The mixture A₆B₂ in a one-dimensional trap, with Gaussian forces

Six bosons A of mass 3 and two bosons B of mass 4 move in ℝ, each with p²/2m + ½mx² (ħ = ω = 1). A pair at distance r has V = 0.4 exp(−r²) for AA, V = −0.2 exp(−r²) for AB and V = 0 for BB. E is the ground-state energy.

Bounds, including those on the pairs' levels, are rounded outwards (lower ones down, upper ones up). The gap and percentages come from the printed numbers.

The total mass is 18 + 8 = 26. Post's identity makes H − 1/2 a sum of pair terms ½wp² + ½kr² + V, with k = mm′/26 and w = (m + m′)²/(26mm′). Bazley's projection certifies their levels.
pair | number | k | w | √(wk) | first order | level ≥
AA | 15 | 9/26 | 2/13 | 0.2308 | 0.1154 + 0.3098 | 0.4005
AB | 12 | 6/13 | 49/312 | 0.2692 | 0.1346 − 0.1589 | −0.0274
BB | 1 | 8/13 | 2/13 | 0.30769 | 0.1538 + 0 | 0.1538
So E ≥ 0.5 + 15 × 0.4005 − 12 × 0.0274 + 0.1538 = 6.3325.

The internal kinetic energy of A₆ and B₂ can be reshared, since any normalized mix of pᵢ − P/N, pⱼ − P′/N′ and two species' relative momentum is conjugate to r, with P and P′ their total momenta. A share s from N bosons of total mass M gives like pairs w = 4s/M, and n unlike pairs √w = Σ√(s(N − 1)²/Mn) + √((M + M′)²/26MM′n). A gives 0.29 (was 9/13) to AA and 0.71 (was 4/13) to AB; B gives 0.76 (was 9/13) to AB and 0.24 (was 4/13) to BB (0.24 s to optimize).
pair | w, rounded down | √(wk) | first order | level ≥
AA | 0.29 × 2/9 ≥ 0.064444 | 0.1494 | 0.0747 + 0.3343 | 0.3787
AB | [√(0.71 × 25/216) + √(0.76 × 1/96) + √(13/864)]² ≥ 0.24830 | 0.3385 | 0.1693 − 0.1519 | 0.0143
BB | 0.24 × 1/2 ≥ 0.12000 | 0.2717 | 0.1359 + 0 | 0.1358
Now E ≥ 0.5 + 15 × 0.3787 + 12 × 0.0143 + 0.1358 = 6.4879.

From above take exp(−½Σar²), with a = 0.18 for AA, 0.55 for AB and 0.62 for BB. A pair has ⟨r²⟩ = (1/2)R and ⟨exp(−r²)⟩ = (1 + R)^(−1/2), where R is its resistance in a network of conductances a. Modes within A have stiffness 6 × 0.18 + 2 × 0.55 = 2.18 and within B have stiffness 6 × 0.55 + 2 × 0.62 = 4.54. Energies are rounded up.
pair | R | (1/4)a(1/m + 1/m′) | (1/4)kR | ⟨V⟩ | all such pairs
AA | 2/2.18 ≈ 0.91743 | 0.03000 | 0.07940 | 0.28887 | 5.97405
AB | (5/6)/2.18 + (1/2)/4.54 + 1/6.600 ≈ 0.6439 | 0.08021 | 0.07430 | −0.15598 | −0.01764
BB | 2/4.54 ≈ 0.44053 | 0.07750 | 0.06778 | 0 | 0.14528
With the centre of mass, E ≤ 6.6017.

So 6.4879 ≤ E ≤ 6.6017. The gap 0.1138 is 1.8% of the trial state's Σ|⟨V⟩| = 6.20, and resharing closed 58% of Post's. Gaussians of the unrounded widths overshoot the reshared levels by totals of 0.1069 for AA, 0.0051 for AB and 0.0001 for BB, leaving 0.0017 for the trial state's extra kinetic energy and rounding. Repulsion wins, as E is above the free 4.

Changing only AB gives:
V for AB | A's share to AB | Post | reshared | upper
0.2 exp(−r²) | 0.49 | 10.137 | 10.162 | 10.254
−0.1 exp(−r²) | 0.67 | 7.312 | 7.427 | 7.532
−0.4 exp(−r²) | 0.77 | 4.332 | 4.575 | 4.712